Effective mass along ∇x from the ground state's density, in a face-centred cubic lattice with space group Fm3̄

In the infinite continuum, H = −∇² + (∇²√ρ)/√ρ has ground state √ρ, where

ρ = 1 − 0.4 C₁ − 0.08 C₂
C₁ = cos x cos y cos z
C₂ = cos(4x + 2z) + cos(4x − 2z) + cyclic

For small k along ∇x the lowest band is φ|k|². Bound φ = m/m*, which is also a mean-field condensate's superfluid fraction at this density. “+ cyclic” adds the two images, under x → y → z → x, of all the terms before it in its sum.

Bounds are rounded outwards (lower ones down, upper ones up). Percentages come from the printed numbers.

For periodic u, the state √ρ exp(iκ(x + u)) has energy κ²J, where J = ⟨ρ|∇(x + u)|²⟩ is a mean over the cell. The best u is exact to order κ², so φ = min J. Subdivision and a term-by-term estimate prove 0.12 ≤ ρ ≤ 1.49, so φ ≥ 0.12. By Cauchy–Schwarz, any conserved current also gives a lower bound. A uniform one gives φ ≥ 1/⟨1/ρ⟩ ≥ 0.95, and straight streamlines (Leggett) the mean of each line's harmonic mean, φ ≥ 0.96. At fixed x, ρ averages to 1, so no u(x) improves on φ ≤ 1.

Any u has a residual r = ∇·ρ∇(x + u), and correcting it would lower J by exactly ⟨r (−∇·ρ∇)⁻¹ r⟩. Replacing ρ there by its extremes puts the minimum between J − R/0.12 and J − R/1.49, where R = ⟨r (−∇²)⁻¹ r⟩. These 29 waves are needed, with −∇²f = tf:

wave | t | mean square
f₁ = sin x cos y cos z | 3 | 1/8
f₂ = sin 4x cos 2z | 20 | 1/4
f₃ = sin 2x cos 4y | 20 | 1/4
f₄ = sin 2x | 4 | 1/2
f₅ = sin 2x cos 2y | 8 | 1/4
f₆ = sin 2x cos 2z | 8 | 1/4
f₇ = sin 3x cos y cos z | 11 | 1/8
f₈ = sin x cos 3y cos z | 11 | 1/8
f₉ = sin x cos y cos 3z | 11 | 1/8
f₁₀ = sin 2x cos 2y cos 2z | 12 | 1/8
f₁₁ = sin 4x | 16 | 1/2
f₁₂ = sin 3x cos 3y cos z | 19 | 1/8
f₁₃ = sin 3x cos y cos 3z | 19 | 1/8
f₁₄ = sin x cos 3y cos 3z | 19 | 1/8
f₁₅ = sin 4x cos 2y cos 2z | 24 | 1/8
f₁₆ = sin 2x cos 4y cos 2z | 24 | 1/8
f₁₇ = sin 2x cos 2y cos 4z | 24 | 1/8
f₁₈ = sin 5x cos y cos z | 27 | 1/8
f₁₉ = sin x cos 5y cos z | 27 | 1/8
f₂₀ = sin x cos y cos 5z | 27 | 1/8
f₂₁ = sin 5x cos y cos 3z | 35 | 1/8
f₂₂ = sin 3x cos 5y cos z | 35 | 1/8
f₂₃ = sin x cos 3y cos 5z | 35 | 1/8
f₂₄ = sin 6x cos 4y cos 2z | 56 | 1/8
f₂₅ = sin 4x cos 2y cos 6z | 56 | 1/8
f₂₆ = sin 2x cos 6y cos 4z | 56 | 1/8
f₂₇ = sin 8x | 64 | 1/2
f₂₈ = sin 8x cos 4z | 80 | 1/4
f₂₉ = sin 4x cos 8y | 80 | 1/4

∇x·∇C₁ = −f₁ and ∇x·∇C₂ = −8 f₂ − 4 f₃. So u = 0 has r = 0.4 f₁ + 0.64 f₂ + 0.32 f₃ and R = 0.4²×(1/8)/3 + 0.64²×(1/4)/20 + 0.32²×(1/4)/20 ≈ 0.01307, giving 0.891 ≤ φ ≤ 0.992, which gains nothing from below. Next vary u in f₁, f₂ and f₃.

−∇·(C₁∇f₁) = (1/4) f₄ + (1/2) f₅ + (1/2) f₆ + (3/4) f₁₀
−∇·(C₂∇f₁) = (3/2) f₇ + (3/2) f₈ − (3/2) f₉ + (1/2) f₁₂ − (1/2) f₁₃ + (1/2) f₁₄ + (5/2) f₁₈ − (5/2) f₁₉ + (5/2) f₂₀ + (9/2) f₂₁ + (9/2) f₂₂ + (9/2) f₂₃
−∇·(C₁∇f₂) = (7/2) f₇ + (9/2) f₁₃ + (11/2) f₁₈ + (13/2) f₂₁
−∇·(C₂∇f₂) = 12 f₁₅ + 12 f₁₆ + 28 f₂₄ + 28 f₂₅ + 16 f₂₇ + 20 f₂₈
−∇·(C₁∇f₃) = (7/2) f₈ + (9/2) f₁₂ + (11/2) f₁₉ + (13/2) f₂₂
−∇·(C₂∇f₃) = 4 f₁₁ − 12 f₁₆ + 12 f₁₇ + 28 f₂₄ + 28 f₂₆ + 20 f₂₉

With coefficients c₁, c₂ and c₃, J = 1 − 0.1 c₁ − 0.32 c₂ − 0.16 c₃ + 0.375 c₁² + 5 c₂² + 5 c₃². Near its minimum, u = 0.13 f₁ + 0.03 f₂ + 0.02 f₃ has J ≈ 0.98704 and
r = 0.01 f₁ + 0.04 f₂ − 0.08 f₃ + 0.013 f₄ + 0.026 f₅ + 0.026 f₆ + 0.0576 f₇ + 0.0436 f₈ − 0.0156 f₉ + 0.039 f₁₀ + 0.0064 f₁₁ + 0.0412 f₁₂ + 0.0488 f₁₃ + 0.0052 f₁₄ + 0.0288 f₁₅ + 0.0096 f₁₆ + 0.0192 f₁₇ + 0.092 f₁₈ + 0.018 f₁₉ + 0.026 f₂₀ + 0.1248 f₂₁ + 0.0988 f₂₂ + 0.0468 f₂₃ + 0.112 f₂₄ + 0.0672 f₂₅ + 0.0448 f₂₆ + 0.0384 f₂₇ + 0.048 f₂₈ + 0.032 f₂₉.
Then R ≈ 0.000487 (its largest parts being 16% from f₃, 11% from f₂₁ and 8.0% from f₁₈), so 0.9829 ≤ φ ≤ 0.9868. The best u has the symmetry of ∇x·∇ρ, and all such waves up to a cutoff give:

symmetrized waves in u | J ≤ | φ ≥ | φ ≤ | width/(1 − φ) | time
16 with t ≤ 20 | 0.9868 | 0.9847 | 0.9866 | 14% | 1 ms
39 with t ≤ 40 | 0.98653 | 0.98585 | 0.98648 | 4.6% | 1 ms
87 with t ≤ 72 | 0.98645 | 0.98627 | 0.98644 | 1.3% | 6 ms
193 with t ≤ 123 | 0.986420 | 0.986404 | 0.986418 | 0.10% | 8 ms
421 with t ≤ 211 | 0.9864162 | 0.9864145 | 0.9864161 | 0.012% | 25 ms

So 1.0137709 ≤ m*/m ≤ 1.0137727. Second order in ρ − 1 gives 1 − 0.01307, which is provably too high, by about 3.8% of 1 − φ.

Changing the modulation gives:

ρ | second order | certified φ
1 − 0.2 C₁ − 0.04 C₂ | 0.9967 | [0.9967, 0.9968]
1 − 0.08 C₂ | 0.9936 | [0.9935, 0.9936]
1 − 0.4 C₁ | 0.9933 | [0.9932, 0.9933]